A one-dimensional mixture of three Bose gases with contact repulsion

Spinless particles fill an infinite line, with ħ = 1, total density 1 and pair potentials λc δ(x − x′). We bound the ground-state energy per particle, E, at λ = 0.02, 0.1, 1 and 10.

Species | Density | Mass | c with A | c with B | c with C
A (boson) | 0.3 | 1 | 4 | 2 | 0
B (boson) | 0.6 | 1.25 | 2 | 8 | 1
C (boson) | 0.1 | 1.25 | 0 | 1 | 2

Bounds on E and e(γ) are rounded outwards (lower ones down, upper ones up). Gaps come from the printed numbers.

A Lieb–Liniger gas of density n, inverse mass μ and coupling g has the energy density μn³e(γ)/2, with γ = g/(μn). Here e rises from γ at weak coupling to π²/3, and is enclosed from its integral equation, at the unrounded γ. The lowest state of any symmetry is bosonic, so this is a lower bound for any set of species that share μ and g. Split H into such pieces, where the μ's of those that hold a species add to at most its 1/mass, and the g's of those that hold a pair to at most its λc. The pieces' energies add to a lower bound.

λ | Piece | n | μ | g | γ | e(γ) ≥ | Energy
0.02 | AB | 0.9 | 0.27 | 0.04 | 0.165 | 0.1380 | 0.013581
0.02 | BC | 0.7 | 0.1 | 0.02 | 0.286 | 0.2261 | 0.003878
0.02 | A | 0.3 | 0.73 | 0.04 | 0.183 | 0.1516 | 0.001494
0.02 | B | 0.6 | 0.43 | 0.1 | 0.388 | 0.2948 | 0.013691
0.02 | C | 0.1 | 0.7 | 0.02 | 0.286 | 0.2261 | 0.000079
So E ≥ 0.03272.
0.1 | AB | 0.9 | 0.29 | 0.2 | 0.766 | 0.5190 | 0.05486
0.1 | BC | 0.7 | 0.1 | 0.1 | 1.43 | 0.8327 | 0.01428
0.1 | A | 0.3 | 0.71 | 0.2 | 0.939 | 0.6089 | 0.00584
0.1 | B | 0.6 | 0.41 | 0.5 | 2.03 | 1.061 | 0.04698
0.1 | C | 0.1 | 0.7 | 0.1 | 1.43 | 0.8327 | 0.00029
So E ≥ 0.1222.
1 | AB | 0.9 | 0.48 | 2 | 4.63 | 1.705 | 0.2983
1 | BC | 0.7 | 0.13 | 1 | 11.0 | 2.376 | 0.0530
1 | A | 0.3 | 0.52 | 2 | 12.8 | 2.477 | 0.0174
1 | B | 0.6 | 0.19 | 5 | 43.9 | 3.009 | 0.0617
1 | C | 0.1 | 0.67 | 1 | 14.9 | 2.569 | 0.0009
So E ≥ 0.431.
10 | AB | 0.9 | 0.8 | 20 | 27.8 | 2.865 | 0.8354
10 | A | 0.3 | 0.2 | 20 | 333 | 3.250 | 0.0088
10 | C | 0.1 | 0.8 | 20 | 250 | 3.237 | 0.0013
So E ≥ 0.845. Unused coupling: BB 60, BC 10.

From above, a group of species shares one Lieb–Liniger wavefunction, with μ averaged over its particles and g over its pairs. Groups that overlap are independent, and add the mean field λc n n′ for each two of their species. Separate domains divide the line; n is then the density inside one, and its energy is weighted by its share.

λ | Group | Domain (share) | n | μ | g | γ | e(γ) ≤ | Energy
0.02 | A | 1 (1) | 0.3 | 1 | 0.08 | 0.267 | 0.2129 | 0.002874
0.02 | B | 1 (1) | 0.6 | 0.8 | 0.16 | 0.333 | 0.2589 | 0.022369
0.02 | C | 1 (1) | 0.1 | 0.8 | 0.04 | 0.500 | 0.3660 | 0.000146
Mean field adds 0.008400, so E ≤ 0.03379.
0.1 | A | 1 (1) | 0.3 | 1 | 0.4 | 1.33 | 0.7925 | 0.01070
0.1 | B | 1 (1) | 0.6 | 0.8 | 0.8 | 1.67 | 0.9284 | 0.08021
0.1 | C | 1 (1) | 0.1 | 0.8 | 0.2 | 2.50 | 1.212 | 0.00048
Mean field adds 0.04200, so E ≤ 0.1334.
1 | A | 1 (0.31) | 30/31 | 1 | 4 | 4.13 | 1.6115 | 0.2264
1 | C | 1 (0.31) | 10/31 | 0.8 | 2 | 7.75 | 2.1221 | 0.0088
1 | B | 2 (0.69) | 20/23 | 0.8 | 8 | 11.5 | 2.4069 | 0.4368
So E ≤ 0.672.
10 | A | 1 (0.35) | 6/7 | 1 | 40 | 46.7 | 3.026 | 0.3335
10 | C | 1 (0.35) | 2/7 | 0.8 | 20 | 87.5 | 3.145 | 0.0103
10 | B | 2 (0.65) | 12/13 | 0.8 | 80 | 108 | 3.172 | 0.6487
So E ≤ 0.993.

Method | λ = 0.02 | λ = 0.1 | λ = 1 | λ = 10
E ≥, pieces of one species (0.09 s per λ) | 0.02538 | 0.0913 | 0.262 | 0.321
E ≥, pieces of up to two species (0.05 s) | 0.03272 | 0.1222 | 0.431 | 0.845
E ≥, pieces of up to three species (0.05 s) | 0.03272 | 0.1222 | 0.431 | 0.845
E ≤, all independent | 0.03379 | 0.1334 | 0.683 | 4.522
E ≤, one group | 0.03589 | 0.1513 | 0.744 | 1.304
E ≤, all apart | 0.04985 | 0.1989 | 0.826 | 1.317
E ≤, best grouping | 0.03379 | 0.1334 | 0.672 | 0.993
best gap/upper bound | 3.2% | 8.4% | 36% | 15%